A spin-4 Bose gas with collision energies 6, 7, 1, 0, 4: bounds for all particle numbers

N bosons of spin f = 4 share one spatial mode, so each has 9 states. With n_F the number of pairs of total spin F = 0, 2, 4, 6, 8,
H = 6 n₀ + 7 n₂ + n₄ + 4 n₈.
Bound the ground-state energy E_N for every N, and the energy per pair e = lim 2E_N/N².

Bounds are rounded outwards (lower ones down, upper ones up), and the certificate's constant and x_F terms down. Gaps and percentages come from the printed numbers, and pair fractions are rounded to sum to 1.

The energy per pair is linear in the fractions x_F of pairs with each F, and any condensate bounds it from above. In one Zeeman state the x_F are squared Clebsch–Gordan coefficients, and the energies are about 4 for |4⟩, 2.133 for |3⟩, 2.038 for |2⟩, 3.261 for |1⟩ and 3.362 for |0⟩. The lowest has x = (0, 0, 45/143, 14/55, 28/65). Among all superpositions of two Zeeman states, the following have the two lowest interior minima. The state √p |4⟩ + √(1 − p) |−2⟩ has 4 p² + (1457/715) (1 − p)² + (1292/429) p(1 − p), which is at most 1.945 at p = 0.176. The state √p |3⟩ + √(1 − p) |0⟩ has at most (32/15) p² + 3.3616 (1 − p)² + (1258/429) p(1 − p), which is at most 1.960 at p = 37/50. Varying all 9 amplitudes gives e ≤ 1.921, with x ≈ (0.11111, 0, 0.22844, 0.40404, 0.25641).

For k = 1, …, 8, the rank-k multipole's square, N + 2 Σ R_k(F) n_F with the 6j symbol R_k(F) = 9{4 4 F; 4 4 k}, isn't negative. So G_k = Σ R_k(F) x_F ≥ −1/(N − 1), which tends to 0. Minimizing over the x_F under such conditions bounds e from below. Start from e ≥ 0 at x₆ = 1, and each time impose the violated one that gains most. Bounds come from the unrounded minima.
1. G₂ = (1540 x₀ + 883 x₂ − 230 x₄ − 791 x₆ + 784 x₈)/1540 is −0.514 there. Imposing G₂ ≥ 0 gives e ≥ 1.649, at x₀ = 23/177 and x₄ = 154/177. In its place, G₃ (which was −0.15) would give 0.245.
2. G₅ = (−572 x₀ + 247 x₂ − 166 x₄ + 241 x₆ + 16 x₈)/572 is −0.382 there. Imposing G₅ ≥ 0 gives e ≥ 1.842, at x₄ ≈ 0.391, x₆ ≈ 0.246 and x₈ ≈ 0.363. In its place, G₁ (which was −0.56) would give 1.787 and G₄ (which was −0.073) would give 1.693.
All 8 now hold. As Σ x_F = 1,
6 x₀ + 7 x₂ + x₄ + 4 x₈ ≥ 1.8425 + 4.197 G₂ + 0.7433 G₅ + 0.7038 x₀ + 2.43 x₂,
so for every N, 1.8425 N(N − 1) − 4.9403 N ≤ 2E_N ≤ 1.921 N(N − 1). This certificate is rounded.

Unrounded, the best condensate has G₁ ≈ 0, G₂ ≈ 0, G₃ ≈ 0, G₄ ≈ 0.23, G₅ ≈ 0, G₆ ≈ 0.28, G₇ ≈ 0, G₈ ≈ 0.14. With its energy rounded up to 1.921, the excess of 0.0785 over 1.8425 comes from the certificate's terms (multiplier times value in the unrounded state), led by 0.7038·0.111 for x₀ (100%).

Any q of the bosons have at least the q-particle ground energy, so that energy per pair also bounds e. It can be taken for the plain H, or after subtracting the best multiples of the G_k.
q | levels | e ≥, plain | e ≥, with G_k | gap | time
2 | 5 | 0.000 | 1.842 | 11% | 1 ms
3 | 13 | 0.642 | 1.842 | 11% | 80 ms
4 | 33 | 1.185 | 1.842 | 11% | 0.2 s
6 | 151 | 1.480 | 1.842 | 11% | 0.3 s
8 | 526 | 1.595 | 1.843 | 11% | 0.9 s
Gaps are shares of 118/45 − 1.921, the gain over the mean pair energy. So 1.843 ≤ e ≤ 1.921, with the lower bound from the row q = 8, whose own certificate isn't printed. With the energy capped at that upper bound, the linear program proves that the optimal condensate has a spin per boson, √(20 G₁), of at most 2.27.

At finite N, the bounds on E_N are:
N | ≥ (same certificate) | ≥ (linear program at this N) | ≤ (diagonalization) | ≤ (condensate)
6 | 12.8 | 14.6 | 22.3 | 28.9
8 | 31.8 | 33.8 | 44.7 | 53.8
9 | 44.0 | 46.1 | 59.7 | 69.2
12 | 91.9 | 93.6 | 114.5 | 126.8
16 | 181.5 | 182.0 | 214.7 | 230.6